Ground-state phase diagram of the Ising model on the checkerboard lattice

The infinite checkerboard lattice consists of the integer points (x, y) with x + y odd, with metric R² = x² + y². Only symmetries that also keep the grid of points with x and y both even count. Each site has a spin σ = ±1, and H = Σ J σᵢσⱼ, counting each pair once, with couplings labelled by symmetry class.

class | R² | example | pairs per site
1 | 2 | (1,0) to (0,1) | 2
2 | 4 | (−1,0) to (1,0) | 1
3 | 8 | (−1,0) to (1,2) | 2
4 | 10 | (3,0) to (0,1) | 4

Bound the ground-state energy per site, E₀, for all real J₁, J₂, J₃ and J₄.

With spatial averages C = ⟨σᵢσⱼ⟩, the energy per site is E = 2J₁C₁ + J₂C₂ + 2J₃C₃ + 4J₄C₄. An inequality that holds in every state of a small cluster can be averaged over all the cluster's symmetry images. That makes it a linear constraint on these moments in any configuration, periodic or not. Below, a, b, c, … are the values on a cluster's sites, in order, and brackets give the classes of their pairs.

On the straight row a (0,−1), b (1,0), c (2,1) [ab, bc in class 1; ac in 3], ⟨(a−b+c)²⟩ = 3 − 4C₁ + 2C₃ ≥ 1, as the sum is odd, so L₁ = 1 − 2C₁ + C₃ ≥ 0.
On the right triangle a (−1,0), b (1,0), c (0,1) [ac, bc in 1; ab in 2], (a+b−c)² ≥ 1 gives L₂ = 1 − 2C₁ + C₂ ≥ 0.
On (1,0), (3,0), (0,1) [ac in 1; ab in 2; bc in 4], (b+c−a)² ≥ 1 gives L₃ = 1 − C₁ − C₂ + C₄ ≥ 0.
On (−2,−1), (1,0), (0,1) [bc in 1; ac in 3; ab in 4], (a+b−c)² ≥ 1 gives L₄ = 1 − C₁ − C₃ + C₄ ≥ 0.
On (0,−1), (3,0), (1,2) [bc in 3; ab, ac in 4], (b+c−a)² ≥ 1 gives L₅ = 1 + C₃ − 2C₄ ≥ 0.
On the sites of L₅, (a+b+c)² ≥ 1 gives L₆ = 1 + C₃ + 2C₄ ≥ 0.
On (0,−1), (3,0), (0,1) [ac in 2; ab, bc in 4], (a−b+c)² ≥ 1 gives L₇ = 1 + C₂ − 2C₄ ≥ 0.
On the sites of L₇, (a+b+c)² ≥ 1 gives L₈ = 1 + C₂ + 2C₄ ≥ 0.
On the sites of L₃, (a−b+c)² ≥ 1 gives L₉ = 1 + C₁ − C₂ − C₄ ≥ 0.
On the sites of L₄, (b+c−a)² ≥ 1 gives L₁₀ = 1 + C₁ − C₃ − C₄ ≥ 0.
On the sites of L₁, (a+b+c)² ≥ 1 gives L₁₁ = 1 + 2C₁ + C₃ ≥ 0.
On the sites of L₂, (a+b+c)² ≥ 1 gives L₁₂ = 1 + 2C₁ + C₂ ≥ 0.

These enclose a polytope with 7 vertices. As E is linear, its least value at a vertex bounds E₀ from below.

vertex | k with Lₖ = 0 | C₁ | C₂ | C₃ | C₄ | E
I | 1, 2, 3, 4, 5, 7, 9, 10 | 1 | 1 | 1 | 1 | 2J₁ + J₂ + 2J₃ + 4J₄
II | 3, 4, 6, 8, 9, 10, 11, 12 | −1 | 1 | 1 | −1 | J₂ + 2J₃ − 2J₁ − 4J₄
III | 2, 4, 7, 8, 10, 12 | 0 | −1 | 1 | 0 | 2J₃ − J₂
IV | 1, 2, 3, 4, 6, 8 | 1/2 | 0 | 0 | −1/2 | J₁ − 2J₄
V | 1, 3, 5, 6, 9, 11 | 0 | 1 | −1 | 0 | J₂ − 2J₃
VI | 1, 2, 5, 6, 7, 8, 11, 12 | 0 | −1 | −1 | 0 | −J₂ − 2J₃
VII | 5, 7, 9, 10, 11, 12 | −1/2 | 0 | 0 | 1/2 | 2J₄ − J₁

Periodic structures realize these:
I: σ = +1 everywhere.
II: σ = −1 only where x ≡ 0 mod 2 (2-site cell).
III: σ = −1 only where x + y ≡ 1 mod 4 (4-site √2×√2 cell).
IV: σ = −1 only where x − y ≡ 1, 3 mod 8 (8-site cell).
V: σ = −1 only at (1,0), (3,0), (0,1), (0,3), with periods (4,0), (0,4) (8-site 2×2 cell).
VI: σ = −1 only at (1,0), (0,1), (2,1), (1,2), with periods (4,0), (0,4) (8-site 2×2 cell).
VII: σ = −1 only where 3x + y ≡ 1, 3 mod 8 (8-site cell).

As all 7 are realized, the bound is always exact. A realized vertex is a ground state wherever no adjacent vertex (in brackets) is lower, for example:
V: J₁ + 2J₃ + 2J₄ ≥ 0 (I), 2J₃ ≥ J₁ + 2J₄ (II), J₁ + 2J₃ ≥ J₂ + 2J₄ (IV), J₂ ≤ 0 (VI), 2J₃ + 2J₄ ≥ J₁ + J₂ (VII).
VI: J₁ + J₂ + 2J₃ + 2J₄ ≥ 0 (I), J₂ + 2J₃ ≥ J₁ + 2J₄ (II), J₃ ≥ 0 (III), J₁ + J₂ + 2J₃ ≥ 2J₄ (IV), J₂ ≥ 0 (V), J₂ + 2J₃ + 2J₄ ≥ J₁ (VII).
VII: 3J₁ + J₂ + 2J₃ + 2J₄ ≥ 0 (I), J₂ + 2J₃ ≥ J₁ + 6J₄ (II), J₁ + 2J₃ ≥ J₂ + 2J₄ (III), J₁ + J₂ ≥ 2J₃ + 2J₄ (V), J₁ ≥ J₂ + 2J₃ + 2J₄ (VI).

The last table starts from the box in which each moment has its own range, and admits the Lₖ by cluster size. It counts the region's vertices and those that a structure realizes. The searches whose results were kept took 0.5 s.

inequalities | vertices | realized | relative volume
none | 16 | 2 | 12.0
up to 3 sites | 7 | 7 | 1.00